A donor in a parabolic dot

The confinement has ω_x = 0.1, ω_y = 0.5 and ω_z = 2. In effective atomic units and without spin, H = ½p² + 0.005x² + 0.125y² + 2z² − 1/r. Enclose E, the lowest level with odd parity under x → −x, even parity under y → −y and odd parity under z → −z, in the 3D continuum.

Bounds, including intermediate ones, are rounded outwards (lower ones down, upper ones up). Gaps and percentages come from the printed numbers.

Expanded, H = H₀ − 1/r with H₀ = ½p² + 0.005x² + 0.125y² + 2z². Its normal modes have Ω = 0.1 along x, with one quantum of 0.1 for the odd parity; Ω = 0.5 along y; Ω = 2 along z, with one quantum of 2 for the odd parity. So its spectrum in the sector starts at E₀ = 3.4.

Dropping the harmonic terms leaves the Coulomb level n = 3, so E ≥ −1/18. Giving 0.085p² to the attraction puts its level n = 3 at −(1/18)/0.17. Then H₀ − 0.085p² starts at 3.4·√0.83 ≥ 3.0975. Together, E ≥ 2.7707. From above, the trial function r² e^(−λr) with nℓ, abs(m) = 3d, 1 has ⟨H⟩ = 0.5λ² − (1/3)λ + 12.28/λ², and λ = 2.3 gives E ≤ 4.1997.

To prove E ≥ ε, show that H − ε has no negative eigenvalue. For a share t of the kinetic energy, write H − ε = [t(p² + λ²)/2 − 1/r] + W. The bracket is diagonal in the Sturmians, which are Coulomb functions with the common exponent λ and ⟨1/r⟩ = 1. Its entries are tλn − 1, with n = radial nodes + ℓ + 1, so only the first few are negative. If W ≥ 0, then W ≥ WP(PWP)⁻¹PW for any projector P (Aronszajn), and with P on a few Sturmians that leaves a finite matrix. For one function φ, with w = ⟨s, Wφ⟩ on each Sturmian s, the determinant changes sign, so that one negative eigenvalue is lifted, if ⟨φ, Wφ⟩ + Σw²/(tλn − 1) < 0. Sturmians left out of a table have w = 0.

Take t = 0.11, λ = 2.5 and ε = 2.84. Then H₀ − 0.055p² starts at 3.4·√0.89 ≥ 3.2075. That is at least ε + tλ²/2 = 3.18375, so W ≥ 0. For the single Sturmian φ with nℓ, abs(m) = 3d, 1,
  Wφ = [6.675/r − 5.965 + 0.005x² + 0.125y² + 2z²]φ.
The table has each operator's element between s and φ at λ = 1. By scaling, w is their sum with the weights −5.965/2.5 = −2.386, 0.005/2.5³ = 0.00032, 0.125/2.5³ = 0.008 and 2/2.5³ = 0.128, plus 6.675 for s = φ.
s (nℓ, abs(m)) | overlap | x² | y² | z² | w | tλn − 1 | w²/(tλn − 1)
3d, 1 | 3 | 18 | 6 | 18 | 1.875 | −0.175 | −20.09
4d, 1 | −√6/2 | −9√6 | −3√6 | −9√6 | 0.03459 | 0.1 | 0.012
5d, 1 | 0 | 18√21/7 | 6√21/7 | 18√21/7 | 1.544 | 0.375 | 6.357
5g, 3 | 0 | 15√2/2 | −15√2/2 | 0 | −0.08146 | 0.375 | 0.018
5g, 1 | 0 | −45√14/14 | −15√14/14 | 30√14/7 | 2.017 | 0.375 | 10.85
6d, 1 | 0 | −9√14/14 | −3√14/14 | −9√14/14 | −0.3151 | 0.65 | 0.1528
6g, 3 | 0 | −3√5/2 | 3√5/2 | 0 | 0.02576 | 0.65 | 0.0010
6g, 1 | 0 | 9√35/14 | 3√35/14 | −6√35/7 | −0.6377 | 0.65 | 0.6256
The last column and ⟨φ, Wφ⟩ = 1.875 add up to −0.20 < 0. That lifts the bracket's only negative entry, so E ≥ 2.84.

Now P takes all Sturmians with n ≤ N. The upper bound is Rayleigh–Ritz's in the same shells, with its own λ, and both are checked in interval arithmetic.
N | functions | λ | t | lower | upper | gap/binding | seconds, given λ
3 | 1 | 2.6 | 0.104 | 2.86 | 4.2 | 3.6 | 0.01
4 | 2 | 2.1 | 0.13 | 2.88 | 4.01 | 3.1 | 0.01
5 | 5 | 2.8 | 0.083 | 2.93 | 3.44 | 1.4 | 0.01
7 | 14 | 2.8 | 0.077 | 2.960 | 3.21 | 0.68 | 0.01
9 | 30 | 2.5 | 0.085 | 2.986 | 3.116 | 0.35 | 0.02
12 | 70 | 3 | 0.062 | 3.013 | 3.068 | 0.15 | 0.02
16 | 168 | 4 | 0.0386 | 3.0238 | 3.0383 | 0.039 | 0.1
22 | 440 | 4 | 0.0381 | 3.0287 | 3.0303 | 0.0043 | 1
The binding energy obeys 0.3697 ≤ E₀ − E ≤ 0.3713, and relative gaps use its lower end. The earlier lower bounds fall short of the best upper one by 835% (free atom), 70% (shared kinetic energy) and 51% (one-function projection).

Keeping only the lowest angular momenta, at N = 16 and the same λ, with t searched afresh:
max ℓ | its weight in ψ at N = 22 (uncertified) | lower | upper
2 | 0.4757 | 2.84 | 3.93
4 | 0.3013 | 2.933 | 3.38
6 | 0.1361 | 2.972 | 3.19
8 | 0.0547 | 2.999 | 3.105
10 | 0.0208 | 3.012 | 3.067

The best Ritz function's moments (uncertified), with the first trial's in brackets, are ⟨1/r⟩ ≈ 0.440 (0.767), ⟨x²⟩ ≈ 6.37 (1.13), ⟨y²⟩ ≈ 0.884 (0.378) and ⟨z²⟩ ≈ 0.741 (1.13).

Other levels, bounded the same way:
sector | level | lower | upper | level − E ≥ | ≤
even in x, even in y, even in z | 1 | 0.21989 | 0.21990 | −2.81041 | −2.80880
even in x, even in y, odd in z | 1 | 2.58237 | 2.58242 | −0.44793 | −0.44628
odd in x, even in y, even in z | 1 | 0.98945 | 0.99008 | −2.04085 | −2.03862

Varying a factor on the confining frequencies:
factor | E₀ | binding at least | at most
0.3 | 1.02 | 0.23216 | 0.23232
0.7 | 2.38 | 0.3201 | 0.3217
1 | 3.4 | 0.3697 | 0.3713
1.4 | 4.76 | 0.4221 | 0.4287